Two-photon Rabi model: can a converged truncation be trusted?

A doublet (σz = ±1, σ₊ = σ₋† = |↑⟩⟨↓|) couples to an untruncated oscillator a. In units of a's quantum,
H = a†a + 6σz + 0.51(a² + a†²)(σ₊ + σ₋).
Among the states that H connects to |0,↓⟩ (no quanta), the lowest level seems to settle when a few are kept. Is that plateau the sector's ground energy?

Bounds are rounded outwards (lower ones down, upper ones up).

a²σ₊ annihilates |0,↓⟩, and a†²σ₊ and a†²σ₋ alternately generate |0,↓⟩, |2,↑⟩, |4,↓⟩, |6,↑⟩, |8,↓⟩, …. In this chain d(n) = ⟨n|H|n⟩ and β(n) = ⟨n−1|H|n⟩², counting sites from 0.
|4j,↓⟩: d(2j) = 4j − 6, β(2j) = 0.2601(4j)(4j−1).
|4j+2,↑⟩: d(2j+1) = (4j+2) + 6 = 4j + 8, β(2j+1) = 0.2601(4j+2)(4j+1).
Thus d = −6, 8, −2, 12, 2, 16, 6, 20, … and β = 0, 0.5202, 3.1212, 7.803, 14.5656, 23.409, 34.3332, 47.3382, ….

Cut after sites 1, 2, 3, 4, 6 and 8, the chain gives the upper bounds −6.03705904, −6.03921158, −6.03948640, −6.03952150, −6.03952874 and −6.03952904.

Further along, a flat wave of alternating sign has about this energy:
n | (d(n) + d(n+1))/2 | β(n+1) | β(n+2) | mean d minus both √β
2 | 5 | 7.803 | 14.5656 | −1.61
4 | 9 | 23.409 | 34.3332 | −1.70
10 | 21 | 120.1662 | 143.5752 | −1.94
20 | 41 | 447.8922 | 492.1092 | −2.35
40 | 81 | 1727.5842 | 1813.4172 | −3.15
100 | 201 | 10560.5802 | 10771.2612 | −5.55
200 | 401 | 41928.6402 | 42347.4012 | −9.55
400 | 801 | 167088.7602 | 167923.6812 | −17.5
1000 | 2001 | 1041961.1202 | 1044044.5212 | −41.5

Far out, d grows as 4j and √β as 2.04j. Put the amplitudes 1, −1, … on the 100 sites from n = 2j, which have 99 links between them. The energy is (Σd − 2Σ√β)/100:
j | Σd | Σ√β ≥ | energy ≤
20 | 17900 | 9062.91 | −2.2
100 | 49900 | 25219.74 | −5.3
200 | 89900 | 45415.74 | −9.3
400 | 169900 | 85807.75 | −17.1
2000 | 809900 | 408943.75 | −79.8
Its leading term is (4 − 198·2.04/100)j ≈ −0.0392j, which tends to −∞. So H has no lower bound in this sector, and −6.03952904 is not a ground-state energy.

Longer cuts give −6.03952904 after site 120, −7.03 after site 200 and −14 after site 400.